A parabolic quantum dot with Dresselhaus coupling and an exchange field

An electron in the continuum plane has H = ½π² + ½r² + 1.25(σ_xπ_x − σ_yπ_y) + σ_z, with π = p, Pauli matrices σ and ħ = m = e = 1. Enclose E, the second level with J = L_z − σ_z/2 = −3/2.

Bounds, including intermediate ones, are rounded outwards (lower ones down, upper ones up). Relative gaps and percentages come from the printed numbers.

With n₊ and n₋ circular quanta, L_z = n₊ − n₋ and the energy is 1 + n₊ + n₋ + σ_z. The coupling raises n₊ while turning ↓ to ↑, with the squared element 1.5625(n₊ + 1), and raises n₋ while turning ↑ to ↓, with 1.5625(n₋ + 1). The sector is a chain with energies aᵢ and bonds bᵢ from i to i + 1:
i | n₊, n₋, spin | aᵢ | bᵢ²
0 | 0, 1, ↑ | 3 | 3.125
1 | 0, 2, ↓ | 2 | 1.5625
2 | 1, 2, ↑ | 5 | 4.6875
3 | 1, 3, ↓ | 4 | 3.125
4 | 2, 3, ↑ | 7 | 6.25
5 | 2, 4, ↓ | 6 | 4.6875
6 | 3, 4, ↑ | 9 | 7.8125
7 | 3, 5, ↓ | 8 | 6.25
8 | 4, 5, ↑ | 11 | 9.375
9 | 4, 6, ↓ | 10 | 7.8125
10 | 5, 6, ↑ | 13 | 10.9375
11 | 5, 7, ↓ | 12 | 9.375
12 | 6, 7, ↑ | 15 | 12.5
13 | 6, 8, ↓ | 14 | 10.9375

Cutting the chain gives upper bounds. For lower bounds, Cauchy–Schwarz trades each bond b of the tail for shifts −w and −b²/w of its two sites. If the tail then stays above ε, there are at most as many levels below ε as negative pivots dᵢ = aᵢ − ε − bᵢ²/dᵢ₊₁.

Keep 6 sites, with w alternating between 0.85 and 1.5 from b₅ on. Site 6 becomes 9 − 1.5 − 4.6875/0.85 ≥ 1.985, and site 7 becomes 8 − 0.85 − 7.8125/1.5 ≥ 1.941. Every two sites these rise by 0.16 and 0.96. At ε = 1.822:
  d₅ = 4.178 − 0.85 ≈ 3.33
  d₄ = 5.178 − 6.25/3.33 ≈ 3.30
  d₃ = 2.178 − 3.125/3.30 ≈ 1.23103
  d₂ = 3.178 − 4.6875/1.23103 ≈ −0.6298
  d₁ = 0.178 + 1.5625/0.6298 ≈ 2.659
  d₀ = 1.178 − 3.125/2.659 ≈ 0.0027
With one negative pivot, E ≥ 1.822. The plain cut at ε = 1.874 has
  d₅ = 4.126
  d₄ = 5.126 − 6.25/4.126 ≈ 3.61122
  d₃ = 2.126 − 3.125/3.61122 ≈ 1.26064
  d₂ = 3.126 − 4.6875/1.26064 ≈ −0.59235
  d₁ = 0.126 + 1.5625/0.59235 ≈ 2.7638
  d₀ = 1.126 − 3.125/2.7638 ≈ −0.0047
With two negative pivots, E ≤ 1.874.

Keep 12 sites, with w alternating between 0.79 and 1.1 from b₁₁ on. Site 12 becomes 15 − 1.1 − 9.375/0.79 ≥ 2.03291139, and site 13 becomes 14 − 0.79 − 12.5/1.1 ≥ 1.84636363. Every two sites these rise by 0.022 and 0.58. At ε = 1.82469516:
  d₁₁ = 10.17530484 − 0.79 ≈ 9.38530484
  d₁₀ = 11.17530484 − 10.9375/9.38530484 ≈ 10.0099191454
  d₉ = 8.17530484 − 7.8125/10.0099191454 ≈ 7.39482900533
  d₈ = 9.17530484 − 9.375/7.39482900533 ≈ 7.90752704646
  d₇ = 6.17530484 − 6.25/7.90752704646 ≈ 5.384918672077
  d₆ = 7.17530484 − 7.8125/5.384918672077 ≈ 5.724493699525
  d₅ = 4.17530484 − 4.6875/5.724493699525 ≈ 3.356455131005
  d₄ = 5.17530484 − 6.25/3.356455131005 ≈ 3.313221255963
  d₃ = 2.17530484 − 3.125/3.313221255963 ≈ 1.23211398175
  d₂ = 3.17530484 − 4.6875/1.23211398175 ≈ −0.6291321435
  d₁ = 0.17530484 + 1.5625/0.6291321435 ≈ 2.658884826
  d₀ = 1.17530484 − 3.125/2.658884826 ≈ 0.000000077
With one negative pivot, E ≥ 1.82469516. The plain cut at ε = 1.82469552 has
  d₁₁ = 10.17530448
  d₁₀ = 11.17530448 − 10.9375/10.17530448 ≈ 10.1003980709094
  d₉ = 8.17530448 − 7.8125/10.1003980709094 ≈ 7.4018201138243
  d₈ = 9.17530448 − 9.375/7.4018201138243 ≈ 7.9087241178955
  d₇ = 6.17530448 − 6.25/7.9087241178955 ≈ 5.3850379456221
  d₆ = 7.17530448 − 7.8125/5.3850379456221 ≈ 5.7245254736327
  d₅ = 4.17530448 − 4.6875/5.7245254736327 ≈ 3.3564593160487
  d₄ = 5.17530448 − 6.25/3.3564593160487 ≈ 3.3132232177258
  d₃ = 2.17530448 − 3.125/3.3132232177258 ≈ 1.2321141802094
  d₂ = 3.17530448 − 4.6875/1.2321141802094 ≈ −0.629131890664
  d₁ = 0.17530448 + 1.5625/0.629131890664 ≈ 2.65888546387
  d₀ = 1.17530448 − 3.125/2.65888546387 ≈ −0.00000000094
With two negative pivots, E ≤ 1.82469552.

In exact arithmetic, with gaps relative to the oscillator energy 1:
sites | first w | lower | upper | relative gap | seconds
2 | 1.1 | 1.0 | 4.4 | 3.4 | 0.03
3 | 3.1 | 1.2 | 4.0 | 2.8 | 0.04
4 | 1 | 1.78 | 2.39 | 0.61 | 0.04
5 | 1.9 | 1.81 | 2.03 | 0.22 | 0.04
6 | 0.85 | 1.822 | 1.874 | 0.052 | 0.04
8 | 0.8 | 1.8246 | 1.8267 | 0.0021 | 0.04
10 | 0.79 | 1.824694 | 1.824731 | 3.7e-5 | 0.04
12 | 0.79 | 1.82469516 | 1.82469552 | 3.6e-7 | 0.04
15 | 1.1 | 1.82469517368 | 1.82469517387 | 1.9e-10 | 0.05

The eigenstate's weights on sites 0 to 11 are about 0.0899, 0.0398, 0.1570, 0.4846, 0.1380, 0.0765, 0.0109, 0.0029, 2.9e-4, 5.1e-5, 3.9e-6 and 4.9e-7 (uncertified). They give ⟨σ_z⟩ ≈ −0.208. Second-order perturbation theory from site 0 gives 3 + 3.125/1 ≈ 6.125, which is above the best upper bound by 430% of 1.

The lowest level at six values of J:
J | without the coupling | lower | upper
3/2 | 1 | 0.02863 | 0.02864
1/2 | 0 | −0.56804 | −0.56803
−1/2 | 1 | −0.22006 | −0.22005
−3/2 | 2 | 0.33261 | 0.33262
−5/2 | 3 | 0.96950 | 0.96951
−7/2 | 4 | 1.65575 | 1.65576
Of these, J = 1/2 is the lowest.